Rydberg blockade on a king's graph with vacancies (15 atoms), at detuning Δ = 2

15 atoms sit on a square grid of spacing 1 (dots are empty):
  1  .  .  2  .
  3  4  5  6  7
  8  9  . 10 11
 12 13 14 15  .
A radius of 1.6 blockades 32 pairs. No such pair may be doubly excited. In units of half the Rabi frequency, H = −Σ σˣᵢ − Δk on the allowed configurations, where k counts excited atoms and Δ = 2. Bound the lowest energy E₀.

Bounds, including those on Hψ/ψ, ⟨k⟩ and the cliques' levels, are rounded outwards (lower ones down, upper ones up). Widths come from the printed bounds.

Keeping the blockade only inside the cliques {1,3,4}, {2,5}, {6,7,10,11}, {8,9,12,13}, {14,15} enlarges the space, which can only lower the energy. Each clique is then a superatom whose drive grows as √size, with lowest level −(2 + √(4 + 4×4))/2 > −3.237, −(2 + √(4 + 4×3))/2 = −3 and −(2 + √(4 + 4×2))/2 > −2.733, so E₀ ≥ −2×3.237 − 3 − 2×2.733 = −14.94.

Off-diagonal elements are ≤ 0, so E₀ ≥ min Hψ/ψ for any ψ > 0 (Barta). The N(k) configurations with k excitations leave at most F(k) atoms free to be excited. Take ψ = 1ᵏ. Then Hψ/ψ (last column) is lowest for an excited set that leaves the most free:
k | N | such a set | its free atoms | F | −k − 2k − F ≥
0 | 1 | {} | {1…15} | 15 | −15
1 | 15 | {1} | {2,5…15} | 12 | −15
2 | 73 | {1,2} | {8…15} | 8 | −14
3 | 135 | {1,2,11} | {8,9,12,13,14} | 5 | −14
4 | 92 | {1,5,7,15} | {8,12,13} | 3 | −15
5 | 15 | {1,2,8,11,14} | {} | 0 | −15
So this ψ gives E₀ ≥ −15.00. From above, ψ = 1.4ᵏ weights the rows by N×1.96ᵏ ≈ 1, 29.4, 280, 1016, 1358, 434. The unrounded weights give ⟨k⟩ ≥ 3.603, so E₀ ≤ −(2 + 2/1.4)⟨k⟩ ≤ −12.35.

Now let ψ be any function of k. Barta gives E₀ ≥ −14.65 if every ratio r(k) = ψ(k+1)/ψ(k) has F(k)r(k) ≤ 14.65 − 2k − k/r(k−1). Rounding each down:
  r(0) = 14.65/15 → 0.976
  r(1) = (14.65 − 2 − 1/0.976)/12 → 0.968
  r(2) = (14.65 − 4 − 2/0.968)/8 → 1.072
  r(3) = (14.65 − 6 − 3/1.072)/5 → 1.17
  r(4) = (14.65 − 8 − 4/1.17)/3 → 1.077
and finally 14.65 − 10 − 5/1.077 ≈ 0.0075 ≥ 0. This is a tridiagonal eigenproblem with squared off-diagonals (k+1)F(k) = 15, 24, 24, 20, 15. Rayleigh's upper bound replaces F(k) by its mean (k+1)N(k+1)/N(k), giving 15, 2²×73/15 ≈ 19.5, 3²×135/73 ≈ 16.6, 4²×92/135 ≈ 10.9, 5²×15/92 ≈ 4.08.

Or each excited atom brings its own factor:
atoms | neighbours | factor | true occupation ≈
1 | 1: {3,4} | 1.05 | 0.55
2 | 2: {5,6,7} | 1.23 | 0.15
12 | 12: {8,9,13} | 1 | 0.54
15 | 15: {10,11,14} | 1.23 | 0.23
3 | 3: {1,4,8,9} | 0.99 | 0.21
7 | 7: {2,6,10,11} | 1.2 | 0.43
11 | 11: {6,7,10,15} | 1.2 | 0.34
13 | 13: {8,9,12,14} | 1 | 0.06
14 | 14: {9,10,13,15} | 1.23 | 0.56
4 | 4: {1,3,5,8,9} | 0.98 | 0.03
5 | 5: {2,4,6,9,10} | 1.23 | 0.64
6 | 6: {2,5,7,10,11} | 0.36 | 0.01
8 | 8: {3,4,9,12,13} | 0.94 | 0.17
10 | 10: {5,6,7,11,14,15} | 0.36 | 0.002
9 | 9: {3,4,5,8,12,13,14} | 0.51 | 0.002
Of the 331 configurations, none is worse than the first of these three:
  none excited, all free: −1.05 − 4×1.23 − 0.99 − 0.98 − 2×0.36 − 2×1.2 − 0.94 − 0.51 − 2×1 ≥ −14.510
  {1,6,9,15} excited, none free: −8 − 1/1.05 − 1/0.36 − 1/0.51 − 1/1.23 ≥ −14.504
  {1,2,9,10} excited, none free: −8 − 1/1.05 − 1/1.23 − 1/0.51 − 1/0.36 ≥ −14.504
So E₀ ≥ −14.510, against −15.00 with one factor.

Barta's and Rayleigh's bounds, each optimized separately, with parameters counted after symmetry and widths relative to the 3.2208 that driving provably gains below −10:
  ψ(k), from the two tridiagonal eigenvalues (5 parameters): [−14.6468, −12.4726], 68%
  a factor per excited atom (15 parameters): [−14.4852, −13.1135], 43%
  × a function of k (19 parameters): [−14.2179, −13.1206], 34%
  × a factor per free atom (32 parameters): [−13.4281, −13.2071], 6.9%
  × pair factors at distance 2 in the blockade graph (58 parameters, 0.4 s): [−13.3664, −13.2118], 4.8%
  eigenvector (all 331 configurations): [−13.2209, −13.2208]

Elsewhere ψ(k) gives [−3.21, −2.99] at Δ = −4, [−8.30, −7.05] at Δ = 0 and [−100.75, −100.20] at Δ = 20. For large Δ the ends approach −5Δ − 15/Δ and −5Δ − 4.08/Δ.